Frustrating spins 2 and 5/2 on a doubly bridged pair of triangles

Sites 1, 2, 3, 6 have spin s = 2; sites 4, 5 have spin s = 5/2. H = Σ J Sᵢ·Sⱼ over 8 bonds:
J = 2 on 1–2, 1–3, 2–5, 3–4
J = 1 on 4–6, 5–6
J = x on 2–3, 4–5
As x rises from 0, bound the first point x* at which the ground state's total spin changes.

Bounds are rounded outwards (lower ones down, upper ones up), and the intercepts and slopes of the states' lines are rounded up. Percentages come from the printed bounds.

Write H = A + xB. For x ≤ 0, Lieb–Mattis applies to the sublattices {1,4,5} and {2,3,6}, of spins 2 + 2×5/2 = 7 and 3×2 = 6, so S = 1. Let E be the lowest energy with S = 1, and F that of the other 13 sectors. Certified diagonalization (0.2 s) gives, at x = 0:
S | multiplets | energy ≥ | slope ⟨B⟩ ≤
0 | 75 | −50.271 | 3.508
1 | 211 | −54.777 | 9.212
2 | 311 | −52.745 | 9.202
3 | 363 | −49.670 | 9.197
4 | 365 | −45.519 | 9.215
The 9 sectors left out have energy ≥ −40.254.

Split B into solvable pieces:
  S₂·S₃ ≥ −2×(2 + 1) = −6
  S₄·S₅ ≥ −(5/2)×(5/2 + 1) = −8.75
So B ≥ −6 − 8.75 = −14.75. By Weyl, F ≥ −52.745 − 14.75x while E's state at x = 0 gives E ≤ −54.776 + 9.212x, so x* ≥ 2.031/23.962 ≥ 0.0847.

E and F are concave, so they lie above their chords and below their states' lines ⟨A⟩ + x⟨B⟩. The spin holds while one of E's lines is under F's chords, and has changed once one of F's lines is under E's chords. A coarse scan first finds the spin changed at x = 1, so start there.
x = 1: E ≥ −47.914 with line −45.633 − 2.28x, and F ≥ −48.771 (S = 0) with line −46.879 − 1.89x.
  −54.776 + 9.212x minus F's chord is −2.031 at 0 and 3.207 at 1, so x* ≥ 1×2.031/5.238 ≥ 0.38.
  −46.879 − 1.89x minus E's chord is 7.898 at 0 and −0.855 at 1, so x* ≤ 1×7.898/8.753 ≤ 0.91.
x = 0.5: E ≥ −50.449 with line −54.352 + 7.808x, and F ≥ −48.867 (S = 0) with line −49.798 + 1.864x.
  [0, 0.5] is safe: at worst, at 0.5, −50.448 < −48.867.
  −54.352 + 7.808x minus F's chord is −1.581 at 0.5 and 2.227 at 1, so x* ≥ 0.5 + 0.5×1.581/3.808 ≥ 0.70.
  −46.879 − 1.89x minus E's chord is 2.625 at 0.5 and −0.855 at 1, so x* ≤ 0.5 + 0.5×2.625/3.48 ≤ 0.88.
x = 0.8: E ≥ −48.43 with line −52.641 + 5.265x, and F ≥ −48.578 (S = 0) with line −48.504 − 0.091x.
  −52.641 + 5.265x minus F's chord is −1.1415 at 0.5 and 0.149 at 0.8, so x* ≥ 0.5 + 0.3×1.1415/1.2905 ≥ 0.765.
  −48.504 − 0.091x minus E's chord is 1.8995 at 0.5 and −0.1468 at 0.8, so x* ≤ 0.5 + 0.3×1.8995/2.0463 ≤ 0.779.
x = 0.77: E ≥ −48.5935 with line −52.932 + 5.6346x, and F ≥ −48.5783 (S = 0) with line −48.6916 + 0.1473x.
  [0.5, 0.77] is safe: at worst, at 0.77, −48.593 < −48.579.
  −52.932 + 5.6346x minus F's chord is −0.015058 at 0.77 and 0.15368 at 0.8, so x* ≥ 0.77 + 0.03×0.015058/0.168738 ≥ 0.7726.
  −48.6916 + 0.1473x minus E's chord is 0.015321 at 0.77 and −0.14376 at 0.8, so x* ≤ 0.77 + 0.03×0.015321/0.159081 ≤ 0.7729.

So 0.7726 ≤ x* ≤ 0.7729. The width is 0.039% of the lower end, and Weyl's bound reached 11% of that end. To first order in x, S = 0 would cross at (−50.271 + 54.777)/(9.212 − 3.508) ≈ 0.790. Classical spins start to cant near 0.596. Further diagonalization finds a ground state with S = 0 at x = 0.775, 1, 1.5, 2, 3, 5 and 10.